Certified correlations of the spin-½ XYZ chain with a field along z

Each site n ∈ ℤ has a spin Sₙ of length ½ (ħ = 1), and

H = Σₙ [−SˣₙSˣₙ₊₁ − 0.75 (SʸₙSʸₙ₊₁ + Sᶻₙ) − 1.5 SᶻₙSᶻₙ₊₁].

Bound the mean of O = Sᶻₙ, averaged over n, in every ground state, and then other correlations.

Bounds are rounded outwards (lower ones down, upper ones up). Widths come from the printed bounds.

The spectrum of O runs from −0.5 to 0.5. A matrix-product state of bond dimension χ = 8 has energy at most U = −0.751382 per site. A ground state of H is a trial state for H + tΣₙO, so if that operator's energy is at least L(t), then t⟨O⟩ ≥ L(t) − U.

For t = 0.25, that operator is the sum of the translates of

K = −0.5 Sˣ₁Sˣ₂ − 0.5 Sˣ₂Sˣ₃ − 0.375 Sʸ₁Sʸ₂ − 0.375 Sʸ₂Sʸ₃ − 0.75 Sᶻ₁Sᶻ₂ − 0.75 Sᶻ₂Sᶻ₃ + 0.2 Sᶻ₁ − 0.9 Sᶻ₂ + 0.2 Sᶻ₃.

The sectors of K begin at −0.6274 for even parity under Π(−1)^(s − m) and −0.517 for odd. So ⟨O⟩ ≥ (−0.628 + 0.751382)/0.25 ≥ 0.493.

Averaged over translations, any state's density matrix on S₁…S₇ has equal marginals on its first and last six spins. Minimizing the energy over all such matrices, at round values of t picked with hindsight from the optimization below, gives:

t | L(t) | ⟨O⟩
−0.1 | −0.801288 | ≤ 0.49906
−0.05 | −0.776334 | ≤ 0.49904
−0.02 | −0.7613629 | ≤ 0.49905
0.02 | −0.7414037 | ≥ 0.49891
0.05 | −0.726437 | ≥ 0.49890
0.1 | −0.701494 | ≥ 0.49888

With t optimized for each side (in places only coarsely), and shown rounded, the interval closes as follows. Each row rests on separate certificates, which are not printed. Widths are fractions of the operator's spectral range.

cluster | L(0) | best t found (lower, upper) | ⟨O⟩ | width | time
S₁S₂ | −0.7552 | 0.35, −4.6 | 0.476 to 0.5 | 2.4% | 0.03 s
S₁S₂S₃ | −0.75184 | 0.35, −1.1 | 0.4961 to 0.4996 | 0.35% | 0.04 s
S₁…S₄ | −0.751469 | 0.23, −0.38 | 0.4981 to 0.4994 | 0.13% | 0.2 s
S₁…S₅ | −0.751400 | 0.1299, −0.144 | 0.49868 to 0.49917 | 0.049% | 0.1 s
S₁…S₆ | −0.751386 | 0.065, −0.073 | 0.49885 to 0.49908 | 0.023% | 0.2 s
S₁…S₇ | −0.751383 | 0.033, −0.043 | 0.49892 to 0.49904 | 0.012% | 4 s

Without any U, S₁…S₇ allows −0.5 to 0.5; with U = −0.74999 (χ = 1), 0.4957 to 0.5.

The same method bounds other means. The last two columns, from the density matrix that gives L(0) and from the trial state, are uncertified.

operator | spectral range | proved on S₁…S₇ | width | at L(0) | trial state
SˣₙSˣₙ₊₁ | 0.5 | 0.01085 to 0.01145 | 0.12% | 0.01116 | 0.01115
SʸₙSʸₙ₊₁ | 0.5 | −0.01123 to −0.01065 | 0.12% | −0.01095 | −0.01094
SᶻₙSᶻₙ₊₁ | 0.5 | 0.24943 to 0.24950 | 0.014% | 0.24947 | 0.24947
Sᶻₙ | 1 | 0.49892 to 0.49904 | 0.012% | 0.49898 | 0.49898
SˣₙSˣₙ₊₂ | 0.5 | 0.00228 to 0.00279 | 0.10% | 0.00253 | 0.00250
SᶻₙSᶻₙ₊₂ | 0.5 | 0.24894 to 0.24906 | 0.024% | 0.24900 | 0.24900
SʸₙSʸₙ₊₂ | 0.5 | −0.00222 to −0.00174 | 0.096% | −0.00198 | −0.00197
SˣₙSˣₙ₊₃ | 0.5 | 0.00042 to 0.00098 | 0.11% | 0.00070 | 0.00057
SʸₙSʸₙ₊₃ | 0.5 | −0.00068 to −0.00018 | 0.10% | −0.00043 | −0.00036

These averages over n have consequences. The term −0.75 SʸₙSʸₙ₊₁ has a positive mean energy, at least 0.0079.